The hyperfine ground state of an organic triplet with 6 nuclei

A spin 1, S₁, has H = Σ A S₁·I (model values, MHz) with 1 × ¹H (I = 1/2, A = 60), 1 × ¹³C (I = 1/2, A = 20) and 4 × ¹⁴N (I = 1, A = 2). Bound the lowest energy E₀.

Bounds are rounded outwards (lower ones down, upper ones up), term by term in the sums for δ. Errors come from the printed bounds.

E₀ is at least the sum of the minima of H's parts, and for spins a ≤ b a dot product lies between −a(b+1) and ab. Nucleus by nucleus, E₀ ≥ −60×(1/2)×(1 + 1) − 20×(1/2)×(1 + 1) − 4×2×1×(1 + 1) = −96.

Call the groups' total spins S₂ to S₄. A star of bonds has no sign problem, so by Perron–Frobenius the ground state has each at its largest size, K = 1/2 for S₂, 1/2 for S₃ and 4×1 = 4 for S₄. Lieb–Mattis gives its total spin, S = |1/2 + 1/2 + 4 − 1| = 4. The collinear state gives E₀ ≤ −1×(60×1/2 + 20×1/2 + 2×4) = −48, and group by group E₀ ≥ −60×(1/2)×(1 + 1) − 20×(1/2)×(1 + 1) − 2×1×(4 + 1) = −90.

Slice the couplings into nested layers, each with one coupling to a sum of spins S(…):
  40 S₁·S₂ ≥ −40×(1/2)×(1 + 1) = −40
  18 S₁·S(2,3) ≥ −18×1×(1 + 1) = −36
  2 S₁·S(2,3,4) ≥ −2×1×(5 + 1) = −12
So E₀ ≥ −88.

Split S₁ into 2 spins 1/2, and minimize each alone. For spin 1/2 and A > 0 the ground state has every group up and the central spin down, mixed with single flip-flops. Its energy is −ΣAK/2 − δ, where the secular equation reads δ = Σ A²K/(2ΣAK + 2δ − A). Here 2ΣAK = 96 and A²K = 60²×1/2 = 1800, 20²×1/2 = 200, 2²×4 = 16. The right side falls with δ, so upper and lower bounds alternate, starting from half the largest A:
  δ ≤ 30 gives δ ≥ 1800/96 + 200/136 + 16/154 ≥ 18.75 + 1.47 + 0.1 = 20.32
  δ ≥ 20.32 gives δ ≤ 1800/76.64 + 200/116.64 + 16/134.64 ≤ 23.49 + 1.72 + 0.12 = 25.33
  δ ≤ 25.33 gives δ ≥ 1800/86.66 + 200/126.66 + 16/144.66 ≥ 20.77 + 1.579 + 0.11 = 22.459
  δ ≥ 22.459 gives δ ≤ 1800/80.918 + 200/120.918 + 16/138.918 ≤ 22.245 + 1.655 + 0.116 = 24.016
So E₀ ≥ −2×(96/4 + 24.016) = −96.032. That does not improve on the layers.

From above, couple spins of sizes a and b to c (a ⊗ b → c), step by step. In a coupled state Sᵢ acts as gᵢS(X) (projection theorem), with g = 1 at first. Joining X to Y adds the energy G times the product S(X)·S(Y), where G = Σ A gᵢgⱼ over the bonds between them:
  Align S(2,3) to 1: g = 1/2.
  S₁ with S(2,3), 1 ⊗ 1 → 0: product (0 − 2 − 2)/2 = −2, G = 60×(1/2) + 20×(1/2) = 40, energy −80.
So E₀ ≤ −80, with S = 4 carried by S₄.

Diagonalizing 8 states certifies −81.749 ≤ E₀ ≤ −81.748 MHz. Measured from the upper end, and relative to the 33.748 that it gains below the collinear state, the errors are 42% for nuclei, 24% for groups, 19% for layers, 42% for δ and 5.2% for the coupled state. At total Sᶻ = 4, ⟨Sᶻ⟩ ≈ −0.324 for S₁, 0.125 for S₂, 0.211 for S₃ and 3.988 for S₄.